# Anderson's bound from overlapping clusters, with boundary terms: the π electrons of tetrafluoroethylene

Tetrafluoroethylene (C₂F₄, SMILES FC(F)=C(F)F, with its heavy atoms numbered from the left). Bond lengths in Å: C2–C4 1.33. We keep 10 electrons in 6 atom-centred combinations of RHF/6-31G orbitals, and freeze the other 38. They are 1 = p(F1), 2 = p(C2), 3 = p(F3), 4 = p(C4), 5 = p(F5), 6 = p(F6). Only the Coulomb integrals (pp|qq) are kept, and the mean field of the others is included in h. Off-diagonal elements of h that are smaller than 40 millihartree are dropped.

H = Σ h_pq E_pq + ½ Σ (pq|rs) (E_pq E_rs − δ_qr E_ps), where E_pq = a†_p↑ a_q↑ + a†_p↓ a_q↓. It is defined by these rounded integrals, in units of 5 millihartree, with h_pq = h_qp and (pq|rs) = (qp|rs) = (rs|pq). Any others are zero.
h11 = −668, h22 = −639, h33 = −668, h44 = −639, h55 = −668, h66 = −668, h12 = −25, h23 = −25, h24 = −31, h45 = −25, h46 = −25
(11|11) = 186, (11|22) = 71, (11|33) = 46, (11|44) = 43, (11|55) = 37, (11|66) = 29, (22|22) = 133, (22|33) = 71, (22|44) = 69, (22|55) = 43, (22|66) = 43, (33|33) = 186, (33|44) = 43, (33|55) = 29, (33|66) = 37, (44|44) = 133, (44|55) = 71, (44|66) = 71, (55|55) = 186, (55|66) = 46, (66|66) = 186

Proved bounds are rounded outwards, and the gaps between them come from the printed numbers. Means, estimates and other approximate numbers below are rounded one at a time, so a list of them can miss its exact total in the last digit, and one that shows as zero may just be small. The bounds and gains that are used to compare choices come from unrounded coefficients, so a proof with rounded ones can differ from them. Choices that are combined are tuned again together, so their gains do not simply add.

The aim is to bound the lowest energy E of 10 electrons from below. If H is a sum of terms H_c on small clusters, and each has the lowest level e_c, then every H_c − e_c is a sum of squares, and E ≥ Σ e_c. Let z1 = E_11 − 1 be the excess of electrons in orbital 1, S1 its spin, T12 = E_12 + E_21 a hop and P12 = (E_12² + E_21²)/2 a pair hop, and so on.

## A trial state

For an upper bound use a Gutzwiller state ψ. Start from the determinant with these molecular orbitals, given as unnormalized combinations of orbitals 1 to 6:
two electrons in each of (10, 1, 0, −1, 0, 0), (0, 1, 10, −1, 0, 0), (0, −1, 0, 1, 10, 0), (0, −1, 0, 1, 0, 10) and (0, 1, 0, 1, 0, 0)
Expand it in occupations of the original orbitals, and multiply each term by g_p for every doubly occupied p, with g = (0.8, 0.7, 0.8, 0.7, 0.8, 0.8).
Summing exactly over its determinants gives ⟨z⟩ ≈ (0.96, 0.07, 0.96, 0.07, 0.96, 0.96) and E ≤ −4057.87.

## Making H short-ranged

Choose a few clusters so that every hop and exchange integral lies in one, preferring those whose couplings are strong and share an orbital: A = {1, 2, 4}, B = {2, 3, 4}, C = {2, 4, 5} and D = {2, 4, 6}. We allow at most four clusters of three orbitals, and stop sooner if an extra one would add little in that respect.
In terms of the z, H has the constant −3201, the linear terms −349 z1 − 275.5 z2 − 349 z3 − 275.5 z4 − 349 z5 − 349 z6, and the repulsion ½ Σ J_pq z_p z_q, with J_pq = (pp|qq). The repulsion reaches beyond the clusters, so split it into a part that fits inside them and a long-ranged part W(z) that is a sum of squares when the charges add up to zero. The more is kept inside, the less is lost with W. Tuned numerically for clusters that share each term equally, and rounded, the part inside is
36.8 z1² + 15 z2² + 36.8 z3² + 12.7 z4² + 45.6 z5² + 45.6 z6² − 18.4 z1 z2 − 15.5 z1 z4 − 18.4 z2 z3 − 14.9 z2 z4 − 16.8 z2 z5 − 16.8 z2 z6 − 15.5 z3 z4 − 17.6 z4 z5 − 17.6 z4 z6
Exact elimination shows that the rest, W, is nonnegative for charges that add up to zero. So W(z − m) ≥ 0 for m = (0.9, 0.1, 0.9, 0.1, 1, 1), which is near ⟨z⟩ and has the same sum as z. Dropping that square leaves W(z) − W(z − m), which has at most a constant and terms that are linear in z. Since Σ z = 4, we can also take a tuned chemical potential μ = −2.3 from every linear term and put it in the constant, which matters because the number of electrons in a cluster is not fixed. Then
H ≥ −3656.298 − 123.35 z1 + 26.01 z2 − 123.35 z3 + 28.45 z4 − 131.66 z5 − 131.66 z6 + 36.8 z1² + 15 z2² + 36.8 z3² + 12.7 z4² + 45.6 z5² + 45.6 z6² − 18.4 z1 z2 − 15.5 z1 z4 − 18.4 z2 z3 − 14.9 z2 z4 − 16.8 z2 z5 − 16.8 z2 z6 − 15.5 z3 z4 − 17.6 z4 z5 − 17.6 z4 z6 − 25 T12 − 25 T23 − 31 T24 − 25 T45 − 25 T46

## Equal shares

Divide each term about equally among the clusters that contain it:
HA = −123.35 z1 + 6.5 z2 + 7.1 z4 + 36.8 z1² + 3.8 z2² + 3.2 z4² − 18.4 z1 z2 − 25 T12 − 15.5 z1 z4 − 3.7 z2 z4 − 7.8 T24
HB = 6.5 z2 − 123.35 z3 + 7.1 z4 + 3.8 z2² + 36.8 z3² + 3.2 z4² − 18.4 z2 z3 − 25 T23 − 3.7 z2 z4 − 7.8 T24 − 15.5 z3 z4
HC = 6.5 z2 + 7.1 z4 − 131.66 z5 + 3.8 z2² + 3.2 z4² + 45.6 z5² − 3.7 z2 z4 − 7.8 T24 − 16.8 z2 z5 − 17.6 z4 z5 − 25 T45
HD = 6.51 z2 + 7.15 z4 − 131.66 z6 + 3.6 z2² + 3.1 z4² + 45.6 z6² − 3.8 z2 z4 − 7.6 T24 − 16.8 z2 z6 − 17.6 z4 z6 − 25 T46

| cluster | lowest level, rounded down, with its three best numbers of electrons |
| --- | --- |
| A | −103.76 with 4 (singlet); −103.68 with 5 (doublet); −103.55 with 6 (singlet) |
| B | −103.76 with 4 (singlet); −103.68 with 5 (doublet); −103.55 with 6 (singlet) |
| C | −103.71 with 4 (singlet); −103.66 with 5 (doublet); −103.56 with 6 (singlet) |
| D | −103.44 with 4 (singlet); −103.62 with 5 (doublet); −103.9 with 6 (singlet) |

So E ≥ −3656.298 − 103.76 − 103.76 − 103.71 − 103.9 = −4071.428.

## Where the clusters disagree

The bound can be low because we dropped a square, or because the separate ground states of the clusters fail to fit together into one state of all the electrons. To fit, they must at least agree about the orbitals that they share. We compare seven types of operator on those orbitals: charges, squared charges, products of charges, hops, spin couplings, pair hops and hops times charges, by which we mean (z_p + z_q) T_pq. Here are the means in those ground states, for up to three operators of each type, on which they differ most.

| operator | in each cluster | in ψ |
| --- | --- | --- |
| z2 | −0.05 in A, −0.05 in B, 0.21 in C, 1.00 in D | 0.07 |
| z4 | 0.11 in A, 0.11 in B, −0.14 in C, 1.00 in D | 0.07 |
| z2² | 0.36 in A, 0.36 in B, 0.39 in C, 1.00 in D | 0.36 |
| z4² | 0.36 in A, 0.36 in B, 0.39 in C, 1.00 in D | 0.36 |
| z2 z4 | −0.33 in A, −0.33 in B, −0.35 in C, 1.00 in D | −0.28 |
| T24 | 1.84 in A, 1.84 in B, 1.82 in C, 0.00 in D | 1.75 |
| S2·S4 | −0.46 in A, −0.46 in B, −0.44 in C, 0.00 in D | −0.43 |
| P24 | 0.32 in A, 0.32 in B, 0.31 in C, 0.00 in D | 0.28 |
| (z2 + z4) T24 | 0.06 in A, 0.06 in B, 0.06 in C, 0.00 in D | 0.14 |

Adding x times an operator to one cluster and taking it from another leaves the sum unchanged. To first order it raises the bound by x times the difference of the means, so it should be added where its mean is larger. But that holds only until another level of a cluster becomes its lowest, which can be almost at once, as tuning μ tends to leave two levels nearly tied. So the means are only a guide. Even operators that aren't in H can be moved.

Here is the bound when some types of operator may be moved in the best way, with μ and the split of the repulsion tuned again each time (computed, not proved). With exactly equal shares it is about −4070.89, and all the types together would give about −4060.95. To find which of them matter, add them one at a time, best first. Stop at four, or once all the rest would gain less than 1 millihartree or 8% of the remaining gap to the upper bound. Besides rounding, two things can make a proof fall short of these bounds: its tuning favours small coefficients, and leaves W a safety margin.

Alone: charges, −4061.02; squared charges, −4070.76; products of charges, −4070.88; hops, −4070.89; spin couplings, −4070.88; pair hops, −4070.89; hops times charges, −4070.89. Take the charges.

## A second bound

Tuned again for that choice, and rounded, the part inside is
65.9 z1² + 21.5 z2² + 65.9 z3² + 20.4 z4² + 66.1 z5² + 66 z6² + 4.4 z1 z2 − 23 z1 z4 + 4.4 z2 z3 − 21.7 z2 z4 − 21.6 z2 z5 − 21.6 z2 z6 − 23 z3 z4 + 3.5 z4 z5 + 3.5 z4 z6
Exact elimination shows that the new W is also nonnegative for charges that add up to zero. With the same m, and μ = −2.5,
H ≥ −3562.968 − 177.06 z1 − 5.85 z2 − 177.06 z3 − 0.91 z4 − 174.09 z5 − 173.89 z6 + 65.9 z1² + 21.5 z2² + 65.9 z3² + 20.4 z4² + 66.1 z5² + 66 z6² + 4.4 z1 z2 − 23 z1 z4 + 4.4 z2 z3 − 21.7 z2 z4 − 21.6 z2 z5 − 21.6 z2 z6 − 23 z3 z4 + 3.5 z4 z5 + 3.5 z4 z6 − 25 T12 − 25 T23 − 31 T24 − 25 T45 − 25 T46

Letting the charges move, and rounding, gives
HA = −177.06 z1 − 16.4 z2 + 15 z4 + 65.9 z1² + 5.4 z2² + 5.1 z4² + 4.4 z1 z2 − 25 T12 − 23 z1 z4 − 5.4 z2 z4 − 7.8 T24
HB = −16.4 z2 − 177.06 z3 + 15 z4 + 5.4 z2² + 65.9 z3² + 5.1 z4² + 4.4 z2 z3 − 25 T23 − 5.4 z2 z4 − 7.8 T24 − 23 z3 z4
HC = 13.5 z2 − 15.5 z4 − 174.09 z5 + 5.4 z2² + 5.1 z4² + 66.1 z5² − 5.4 z2 z4 − 7.8 T24 − 21.6 z2 z5 + 3.5 z4 z5 − 25 T45
HD = 13.45 z2 − 15.41 z4 − 173.89 z6 + 5.3 z2² + 5.1 z4² + 66 z6² − 5.5 z2 z4 − 7.6 T24 − 21.6 z2 z6 + 3.5 z4 z6 − 25 T46

| cluster | lowest level, rounded down, with its three best numbers of electrons |
| --- | --- |
| A | −126.16 with 4 (singlet); −126.14 with 5 (doublet); −126.06 with 6 (singlet) |
| B | −126.16 with 4 (singlet); −126.14 with 5 (doublet); −126.06 with 6 (singlet) |
| C | −123.13 with 4 (singlet); −123.08 with 5 (doublet); −122.99 with 6 (singlet) |
| D | −122.69 with 4 (singlet); −122.83 with 5 (doublet); −123.05 with 6 (singlet) |

So E ≥ −3562.968 − 126.16 − 126.16 − 123.13 − 123.05 = −4061.468.

The lower bound is at most 3.60 below the upper bound. Evaluating each nonnegative part in ψ shows where that slack lies.

| part | slack |
| --- | --- |
| the dropped square W(z − m) | 1.23 |
| cluster A, above its lowest level | 0.50 |
| cluster B, above its lowest level | 0.50 |
| cluster C, above its lowest level | 0.50 |
| cluster D, above its lowest level | 0.87 |

## Result

So, rounding outwards, −4061.47 ≤ E ≤ −4057.87 is proved for this Hamiltonian. The window is 3.60 wide (about 18 millihartree). Diagonalizing in floating point gives E ≈ −4059.38, which isn't part of the proof.

# The same method for 4 electrons in 5 orbitals of the singlet [B][AlH2]

The singlet AlBH₂ (SMILES [B][AlH2]). Bond lengths in Å: B–Al 2.08; Al–H4 1.58. We keep 4 electrons in 5 atom-centred combinations of RHF/cc-pVDZ orbitals, and freeze the other 16. They are 1 = sp(B→Al), 2 = sp(Al→B), 3 = sp(Al→H4), 4 = s(H4), 5 = p(Al). Only the Coulomb integrals (pp|qq) and the larger exchange integrals (pq|pq) are kept, and the mean field of the others is included in h. Off-diagonal elements of h that are smaller than 40 millihartree are dropped.

H = Σ h_pq E_pq + ½ Σ (pq|rs) (E_pq E_rs − δ_qr E_ps), where E_pq = a†_p↑ a_q↑ + a†_p↓ a_q↓. It is defined by these rounded integrals, in units of 5 millihartree, with h_pq = h_qp and (pq|rs) = (qp|rs) = (rs|pq). Any others are zero.
h11 = −256, h22 = −226, h33 = −213, h44 = −258, h55 = −200, h12 = −52, h23 = −15, h34 = −51
(11|11) = 129, (11|22) = 70, (11|33) = 48, (11|44) = 37, (11|55) = 49, (22|22) = 78, (22|33) = 62, (22|44) = 49, (22|55) = 61, (33|33) = 76, (33|44) = 72, (33|55) = 61, (44|44) = 156, (44|55) = 51, (55|55) = 63
(23|23) = 7, (25|25) = 8, (35|35) = 8

The aim is to bound the lowest energy E of 4 electrons from below.

## A trial state

For an upper bound use a Gutzwiller state ψ. Start from the determinant with these molecular orbitals, given as unnormalized combinations of orbitals 1 to 5:
two electrons in each of (20, 14, 1, −1, 0) and (−1, 1, 13, 20, 0)
Expand it in occupations of the original orbitals, and multiply each term by g_p for every doubly occupied p, with g = (0.75, 1, 1, 0.65, 1).
Summing exactly over its determinants gives ⟨z⟩ ≈ (0.18, −0.18, −0.17, 0.17, −1.00) and E ≤ −795.62.

## Making H short-ranged

Choose a few clusters so that every hop and exchange integral lies in one, preferring those whose couplings are strong and share an orbital: A = {1, 2, 3}, B = {1, 2, 5}, C = {2, 3, 4} and D = {2, 3, 5}. We allow at most four clusters of three orbitals, and stop sooner if an extra one would add little in that respect.
In terms of the z, H has the constant −604.5, the linear terms 12.5 z1 + 47.5 z2 + 60.5 z3 + 29 z4 + 45.5 z5, and the repulsion ½ Σ J_pq z_p z_q, with J_pq = (pp|qq) − ½ (pq|pq) for p ≠ q and J_pp = (pp|pp). An exchange integral also contributes (pq|pq)(P_pq − 2 S_p·S_q). The repulsion reaches beyond the clusters, so split it into a part that fits inside them and a long-ranged part W(z) that is a sum of squares when the charges add up to zero. Tuned numerically for clusters that share each term equally, and rounded, the part inside is
40.2 z1² + 1.6 z2² + 0.2 z3² + 51.1 z4² + 6.6 z5² + 8.6 z1 z2 − 5.7 z1 z3 + 8.1 z1 z5 − 10.5 z2 z3 − 4.1 z2 z4 + 0.8 z2 z5 + 8.2 z3 z4 − 5.6 z3 z5
Exact elimination shows that the rest, W, is nonnegative for charges that add up to zero. So W(z − m) ≥ 0 for m = (0.2, −0.2, −0.2, 0.2, −1), which is near ⟨z⟩ and has the same sum as z. Dropping that square leaves W(z) − W(z − m), which has at most a constant and terms that are linear in z. Since Σ z = −1, we can also take a tuned chemical potential μ = −13.6 from every linear term and put it in the constant, which matters because the number of electrons in a cluster is not fixed. Then
H ≥ −621.196 − 20.7 z1 − 0.96 z2 + 6.08 z3 − 13.62 z4 + 3.92 z5 + 40.2 z1² + 1.6 z2² + 0.2 z3² + 51.1 z4² + 6.6 z5² + 8.6 z1 z2 − 5.7 z1 z3 + 8.1 z1 z5 − 10.5 z2 z3 − 4.1 z2 z4 + 0.8 z2 z5 + 8.2 z3 z4 − 5.6 z3 z5 − 52 T12 − 15 T23 − 14 S2·S3 + 7 P23 − 16 S2·S5 + 8 P25 − 51 T34 − 16 S3·S5 + 8 P35

## Equal shares

Divide each term about equally among the clusters that contain it:
HA = −10.3 z1 − 0.2 z2 + 2 z3 + 20.1 z1² + 0.4 z2² + 0.1 z3² + 4.3 z1 z2 − 26 T12 − 5.7 z1 z3 − 3.5 z2 z3 − 5 T23 − 4.7 S2·S3 + 2.3 P23
HB = −10.4 z1 − 0.2 z2 + 2 z5 + 20.1 z1² + 0.4 z2² + 3.3 z5² + 4.3 z1 z2 − 26 T12 + 8.1 z1 z5 + 0.4 z2 z5 − 8 S2·S5 + 4 P25
HC = −0.2 z2 + 2 z3 − 13.62 z4 + 0.4 z2² + 0.1 z3² + 51.1 z4² − 3.5 z2 z3 − 5 T23 − 4.7 S2·S3 + 2.3 P23 − 4.1 z2 z4 + 8.2 z3 z4 − 51 T34
HD = −0.36 z2 + 2.08 z3 + 1.92 z5 + 0.4 z2² + 3.3 z5² − 3.5 z2 z3 − 5 T23 − 4.6 S2·S3 + 2.4 P23 + 0.4 z2 z5 − 8 S2·S5 + 4 P25 − 5.6 z3 z5 − 16 S3·S5 + 8 P35

| cluster | lowest level, rounded down, with its three best numbers of electrons |
| --- | --- |
| A | −47.52 with 2 (singlet); −46.02 with 3 (doublet); −44.66 with 4 (singlet) |
| B | −45.47 with 2 (singlet); −45.39 with 3 (doublet); −39.36 with 4 (singlet) |
| C | −83.27 with 2 (singlet); −83.96 with 3 (doublet); −83.91 with 4 (singlet) |
| D | −8.64 with 0 (singlet); −8.56 with 1 (doublet); −8.8 with 2 (singlet) |

So E ≥ −621.196 − 47.52 − 45.47 − 83.96 − 8.8 = −806.946.

## Where the clusters disagree

The bound can be low because we dropped a square, or because the separate ground states of the clusters fail to fit together into one state of all the electrons. Here are the means in those ground states, for up to three operators of each type, on which they differ most.

| operator | in each cluster | in ψ |
| --- | --- | --- |
| z2 | −0.11 in A, −0.24 in B, 0.00 in C, 0.47 in D | −0.18 |
| z3 | −0.98 in A, −0.10 in C, −0.68 in D | −0.17 |
| z5 | −1.00 in B, −0.79 in D | −1.00 |
| z1² | 0.43 in A, 0.47 in B | 0.45 |
| z2² | 0.44 in A, 0.47 in B, 0.01 in C, 0.75 in D | 0.45 |
| z3² | 0.98 in A, 0.41 in C, 0.75 in D | 0.42 |
| z1 z2 | −0.42 in A, −0.47 in B | −0.44 |
| T12 | 1.95 in A, 1.92 in B | 1.93 |
| z2 z3 | 0.10 in A, 0.00 in C, −0.54 in D | 0.02 |
| T23 | 0.25 in A, 0.17 in C, 1.38 in D | 0.24 |
| S2·S3 | 0.00 in A, 0.01 in C, −0.19 in D | −0.01 |
| P23 | 0.00 in A, 0.00 in C, 0.30 in D | 0.01 |
| (z2 + z3) T23 | −0.17 in A, −0.02 in C, 0.00 in D | −0.05 |
| z2 z5 | 0.24 in B, −0.68 in D | 0.18 |
| P25 | −0.01 in B, −0.50 in D | 0.00 |

Here is the bound when some types of operator may be moved in the best way, with μ and the split of the repulsion tuned again each time (computed, not proved). With exactly equal shares it is about −806.69, and all the types together would give about −796.14.

Alone: charges, −800.46; squared charges, −803.08; products of charges, −804.83; hops, −805.18; spin couplings, −805.61; pair hops, −806.16; hops times charges, −806.07. Take the charges.

Adding next: squared charges, −799.85; products of charges, −800.41; hops, −797.75; spin couplings, −800.42; pair hops, −800.41; hops times charges, −800.45. Take the hops.

Adding next: squared charges, −797.09; products of charges, −797.30; spin couplings, −797.13; pair hops, −797.23; hops times charges, −797.73. Take the squared charges.

Adding next: products of charges, −797.08; spin couplings, −796.56; pair hops, −796.93; hops times charges, −797.08. Take the spin couplings.

## A second bound

Tuned again for that choice, and rounded, the part inside is
48.9 z1² + 11.2 z2² + 5.5 z3² + 56.5 z4² + 1.9 z5² + 26.7 z1 z2 + 3.9 z1 z5 − 1.7 z2 z3 − 0.2 z2 z4 − 0.3 z2 z5 + 18.1 z3 z4 − 5 z3 z5
Exact elimination shows that the new W is also nonnegative for charges that add up to zero. With the same m, and μ = −28.2,
H ≥ −610.548 − 9.02 z1 + 13.74 z2 + 22.04 z3 + 1.58 z4 + 9.86 z5 + 48.9 z1² + 11.2 z2² + 5.5 z3² + 56.5 z4² + 1.9 z5² + 26.7 z1 z2 + 3.9 z1 z5 − 1.7 z2 z3 − 0.2 z2 z4 − 0.3 z2 z5 + 18.1 z3 z4 − 5 z3 z5 − 52 T12 − 15 T23 − 14 S2·S3 + 7 P23 − 16 S2·S5 + 8 P25 − 51 T34 − 16 S3·S5 + 8 P35

Letting the charges, hops, squared charges and spin couplings move, and rounding, gives
HA = −8.8 z1 + 14.1 z2 + 24.4 z1² + 7.8 z2² + 13.3 z1 z2 − 44.9 T12 + 12.4 S1·S2 − 0.6 z2 z3 − 7.8 T23 − 7.3 S2·S3 + 2.3 P23
HB = −0.22 z1 − 0.3 z2 + 24.5 z1² + 2.8 z2² − 1.9 z5² + 13.4 z1 z2 − 7.1 T12 − 12.4 S1·S2 + 3.9 z1 z5 − 0.1 z2 z5 − 8 S2·S5 + 4 P25
HC = −0.2 z2 + 25.9 z3 + 1.58 z4 + 4.1 z3² + 56.5 z4² − 0.6 z2 z3 − 6.9 T23 − 6.6 S2·S3 + 2.3 P23 − 0.2 z2 z4 + 18.1 z3 z4 − 51 T34
HD = 0.14 z2 − 3.86 z3 + 9.86 z5 + 0.6 z2² + 1.4 z3² + 3.8 z5² − 0.5 z2 z3 − 0.3 T23 − 0.1 S2·S3 + 2.4 P23 − 0.2 z2 z5 − 8 S2·S5 + 4 P25 − 5 z3 z5 − 16 S3·S5 + 8 P35

| cluster | lowest level, rounded down, with its three best numbers of electrons |
| --- | --- |
| A | −89.22 with 2 (singlet); −89.22 with 3 (doublet); −89.19 with 4 (singlet) |
| B | −5.13 with 2 (singlet); −5.13 with 3 (doublet); −5.16 with 4 (singlet) |
| C | −85.69 with 2 (singlet); −85.67 with 3 (doublet); −85.65 with 4 (singlet) |
| D | −6.1 with 1 (doublet); −6.23 with 2 (singlet); −6.09 with 3 (doublet) |

So E ≥ −610.548 − 89.22 − 5.16 − 85.69 − 6.23 = −796.848.

The lower bound is at most 1.23 below the upper bound.

| part | slack |
| --- | --- |
| the dropped square W(z − m) | 0.08 |
| cluster A, above its lowest level | 0.06 |
| cluster B, above its lowest level | 0.21 |
| cluster C, above its lowest level | 0.17 |
| cluster D, above its lowest level | 0.71 |

## Result

So, rounding outwards, −796.85 ≤ E ≤ −795.62 is proved for this Hamiltonian. The window is 1.23 wide (about 6.2 millihartree). Diagonalizing in floating point gives E ≈ −795.84, which isn't part of the proof.

# The same method for 6 electrons in 5 orbitals of ethenethiol

Ethenethiol (C₂H₄S, SMILES C=CS, with its heavy atoms numbered from the left). Bond lengths in Å: C1–C2 1.32; C2–S 1.75. We keep 6 electrons in 5 atom-centred combinations of RHF/def2-SVP orbitals, and freeze the other 26. They are 1 = sp(C2→S), 2 = sp(S→C2), 3 = p(C1), 4 = p(C2), 5 = p(S). Only the Coulomb integrals (pp|qq) and the larger exchange integrals (pq|pq) are kept, and the mean field of the others is included in h. Off-diagonal elements of h that are smaller than 40 millihartree are dropped.

H = Σ h_pq E_pq + ½ Σ (pq|rs) (E_pq E_rs − δ_qr E_ps), where E_pq = a†_p↑ a_q↑ + a†_p↓ a_q↓. It is defined by these rounded integrals, in units of 10 millihartree, with h_pq = h_qp and (pq|rs) = (qp|rs) = (rs|pq). Any others are zero.
h11 = −253, h22 = −230, h33 = −161, h44 = −217, h55 = −204, h12 = −36, h34 = −15, h45 = −9
(11|11) = 79, (11|22) = 44, (11|33) = 31, (11|44) = 60, (11|55) = 32, (22|22) = 59, (22|33) = 21, (22|44) = 33, (22|55) = 46, (33|33) = 60, (33|44) = 34, (33|55) = 18, (44|44) = 62, (44|55) = 27, (55|55) = 48
(14|14) = 6, (25|25) = 4

The aim is to bound the lowest energy E of 6 electrons from below.

## A trial state

For an upper bound use a Gutzwiller state ψ. Start from the determinant with these molecular orbitals, given as unnormalized combinations of orbitals 1 to 5:
two electrons in each of (1, 1, 0, 0, 0), (0, 0, 20, 13, 1) and (0, 0, −1, 1, 10)
Expand it in occupations of the original orbitals, and multiply each term by g_p for every doubly occupied p, with g = (0.85, 0.85, 0.45, 0.9, 0.7).
Summing exactly over its determinants gives ⟨z⟩ ≈ (0.00, 0.00, 0.07, −0.02, 0.95) and E ≤ −841.02.

## Making H short-ranged

Choose a few clusters so that every hop and exchange integral lies in one, preferring those whose couplings are strong and share an orbital: A = {1, 2, 4}, B = {1, 2, 5}, C = {1, 3, 4} and D = {3, 4, 5}. We allow at most four clusters of three orbitals, and stop sooner if an extra one would add little in that respect.
In terms of the z, H has the constant −724, the linear terms −49.5 z1 − 58.5 z2 − 27 z3 − 35 z4 − 59 z5, and the repulsion ½ Σ J_pq z_p z_q, with J_pq = (pp|qq) − ½ (pq|pq) for p ≠ q and J_pp = (pp|pp). An exchange integral also contributes (pq|pq)(P_pq − 2 S_p·S_q). The repulsion reaches beyond the clusters, so split it into a part that fits inside them and a long-ranged part W(z) that is a sum of squares when the charges add up to zero. Tuned numerically for clusters that share each term equally, and rounded, the part inside is
−0.5 z1² − 11.7 z2² + 25.1 z3² + 8.7 z4² + 15.7 z5² − 37.1 z1 z2 + 8.3 z1 z3 + 12.5 z1 z4 − 6.8 z1 z5 − 10.1 z2 z4 + 5.9 z2 z5 + 7.1 z3 z4 + 7.6 z3 z5 − 2.2 z4 z5
Exact elimination shows that the rest, W, is nonnegative for charges that add up to zero. So W(z − m) ≥ 0 for m = (0, 0, 0.1, 0, 0.9), which is near ⟨z⟩ and has the same sum as z. Dropping that square leaves W(z) − W(z − m), which has at most a constant and terms that are linear in z. Since Σ z = 1, we can also take a tuned chemical potential μ = −11.6 from every linear term and put it in the constant, which matters because the number of electrons in a cluster is not fixed. Then
H ≥ −743.308 − 0.71 z1 − 10.51 z2 − 5.06 z3 + 5.57 z4 − 31.42 z5 − 0.5 z1² − 11.7 z2² + 25.1 z3² + 8.7 z4² + 15.7 z5² − 37.1 z1 z2 + 8.3 z1 z3 + 12.5 z1 z4 − 6.8 z1 z5 − 10.1 z2 z4 + 5.9 z2 z5 + 7.1 z3 z4 + 7.6 z3 z5 − 2.2 z4 z5 − 36 T12 − 12 S1·S4 + 6 P14 − 8 S2·S5 + 4 P25 − 15 T34 − 9 T45

## Equal shares

Divide each term about equally among the clusters that contain it:
HA = −0.2 z1 − 5.3 z2 + 1.9 z4 − 0.2 z1² − 5.8 z2² + 2.9 z4² − 18.6 z1 z2 − 18 T12 + 6.3 z1 z4 − 6 S1·S4 + 3 P14 − 10.1 z2 z4
HB = −0.2 z1 − 5.21 z2 − 15.7 z5 − 0.2 z1² − 5.9 z2² + 7.8 z5² − 18.5 z1 z2 − 18 T12 − 6.8 z1 z5 + 5.9 z2 z5 − 8 S2·S5 + 4 P25
HC = −0.31 z1 − 2.5 z3 + 1.9 z4 − 0.1 z1² + 12.6 z3² + 2.9 z4² + 8.3 z1 z3 + 6.2 z1 z4 − 6 S1·S4 + 3 P14 + 3.5 z3 z4 − 7.5 T34
HD = −2.56 z3 + 1.77 z4 − 15.72 z5 + 12.5 z3² + 2.9 z4² + 7.9 z5² + 3.6 z3 z4 − 7.5 T34 + 7.6 z3 z5 − 2.2 z4 z5 − 9 T45

| cluster | lowest level, rounded down, with its three best numbers of electrons |
| --- | --- |
| A | −30.63 with 2 (singlet); −30.62 with 3 (doublet); −30.63 with 4 (singlet) |
| B | −38.95 with 4 (singlet); −32.14 with 5 (doublet); −38.81 with 6 (singlet) |
| C | −10.61 with 2 (singlet); −10.77 with 3 (doublet); −10.76 with 4 (singlet) |
| D | −20.47 with 3 (doublet); −22.03 with 4 (singlet); −8.94 with 5 (doublet) |

So E ≥ −743.308 − 30.63 − 38.95 − 10.77 − 22.03 = −845.688.

## Where the clusters disagree

The bound can be low because we dropped a square, or because the separate ground states of the clusters fail to fit together into one state of all the electrons. Here are the means in those ground states, for up to three operators of each type, on which they differ most.

| operator | in each cluster | in ψ |
| --- | --- | --- |
| z1 | 0.21 in A, 0.16 in B, 0.00 in C | 0.00 |
| z4 | −0.99 in A, −0.12 in C, 0.13 in D | −0.02 |
| z5 | 0.99 in B, 0.84 in D | 0.95 |
| z1² | 0.46 in A, 0.44 in B, 0.00 in C | 0.42 |
| z4² | 1.00 in A, 0.32 in C, 0.38 in D | 0.31 |
| z5² | 1.00 in B, 0.84 in D | 0.95 |
| T12 | 1.91 in A, 1.94 in B | 1.97 |
| z1 z4 | −0.23 in A, 0.00 in C | 0.00 |
| S1·S4 | 0.00 in A, 0.10 in C | 0.00 |
| P14 | −0.10 in A, 0.00 in C | 0.00 |
| z3 z4 | −0.32 in C, −0.27 in D | −0.28 |
| T34 | 1.80 in C, 1.72 in D | 1.77 |
| S3·S4 | −0.49 in C, −0.43 in D | −0.51 |
| P34 | 0.30 in C, 0.27 in D | 0.27 |
| (z3 + z4) T34 | 0.00 in C, 0.15 in D | 0.05 |

Here is the bound when some types of operator may be moved in the best way, with μ and the split of the repulsion tuned again each time (computed, not proved). With exactly equal shares it is about −845.56, and all the types together would give about −841.97.

Alone: charges, −842.35; squared charges, −843.72; products of charges, −845.52; hops, −845.55; spin couplings, −845.53; pair hops, −845.52; hops times charges, −845.23. Take the charges.

Adding next: squared charges, −842.20; products of charges, −842.34; hops, −842.34; spin couplings, −842.29; pair hops, −842.34; hops times charges, −842.30. Take the squared charges.

Adding next: products of charges, −842.19; hops, −842.07; spin couplings, −842.08; pair hops, −842.14; hops times charges, −842.19. Take the hops.

Adding next: products of charges, −842.05; spin couplings, −842.01; pair hops, −842.04; hops times charges, −842.06. Take the spin couplings.

## A second bound

Tuned again for that choice, and rounded, the part inside is
8.1 z1² + 11.5 z2² + 26.9 z3² + 9 z4² + 1.8 z5² − 5.3 z1 z2 − 3.5 z1 z3 + 3.7 z1 z4 − 21.5 z1 z5 − 6.9 z2 z4 + 4 z2 z5 + 9 z3 z4 − 7.2 z3 z5 − 17.1 z4 z5
Exact elimination shows that the new W is also nonnegative for charges that add up to zero. With the same m, and μ = 9.8,
H ≥ −734.481 − 7.7 z1 − 30.2 z2 − 13.5 z3 − 2.61 z4 − 26.32 z5 + 8.1 z1² + 11.5 z2² + 26.9 z3² + 9 z4² + 1.8 z5² − 5.3 z1 z2 − 3.5 z1 z3 + 3.7 z1 z4 − 21.5 z1 z5 − 6.9 z2 z4 + 4 z2 z5 + 9 z3 z4 − 7.2 z3 z5 − 17.1 z4 z5 − 36 T12 − 12 S1·S4 + 6 P14 − 8 S2·S5 + 4 P25 − 15 T34 − 9 T45

Letting the charges, squared charges, hops and spin couplings move, and rounding, gives
HA = −11.5 z1 − 10.6 z2 − 0.1 z4 + 2.7 z1² + 5.7 z2² + 0.7 z4² − 2.6 z1 z2 − 18 T12 + 1.3 S1·S2 + 1.9 z1 z4 − 7.7 S1·S4 + 3 P14 − 6.9 z2 z4
HB = 3.5 z1 − 19.6 z2 − 13.2 z5 + 5.2 z1² + 5.8 z2² + 8.1 z5² − 2.7 z1 z2 − 18 T12 − 1.3 S1·S2 − 21.5 z1 z5 + 4 z2 z5 − 8 S2·S5 + 4 P25
HC = 0.3 z1 − 18.9 z3 − 15.8 z4 + 0.2 z1² + 18.8 z3² + 8.6 z4² − 3.5 z1 z3 + 1.8 z1 z4 − 4.3 S1·S4 + 3 P14 + 4.5 z3 z4 − 13.3 T34 + 0.2 S3·S4
HD = 5.4 z3 + 13.29 z4 − 13.12 z5 + 8.1 z3² − 0.3 z4² − 6.3 z5² + 4.5 z3 z4 − 1.7 T34 − 0.2 S3·S4 − 7.2 z3 z5 − 17.1 z4 z5 − 9 T45

| cluster | lowest level, rounded down, with its three best numbers of electrons |
| --- | --- |
| A | −31.65 with 2 (singlet); −31.68 with 3 (doublet); −31.63 with 4 (singlet) |
| B | −34.39 with 3 (doublet); −34.44 with 4 (singlet); −34.47 with 5 (doublet) |
| C | −17.77 with 2 (singlet); −17.81 with 3 (doublet); −17.83 with 4 (triplet) |
| D | −23.87 with 0 (singlet); −24.01 with 1 (doublet); −23.89 with 3 (doublet) |

So E ≥ −734.481 − 31.68 − 34.47 − 17.83 − 24.01 = −842.471.

The lower bound is at most 1.46 below the upper bound.

| part | slack |
| --- | --- |
| the dropped square W(z − m) | 0.07 |
| cluster A, above its lowest level | 0.42 |
| cluster B, above its lowest level | 0.40 |
| cluster C, above its lowest level | 0.26 |
| cluster D, above its lowest level | 0.29 |
| rounding of the total and of the rows above | 0.02 |

## Result

So, rounding outwards, −842.48 ≤ E ≤ −841.02 is proved for this Hamiltonian. The window is 1.46 wide (about 15 millihartree). Diagonalizing in floating point gives E ≈ −841.58, which isn't part of the proof.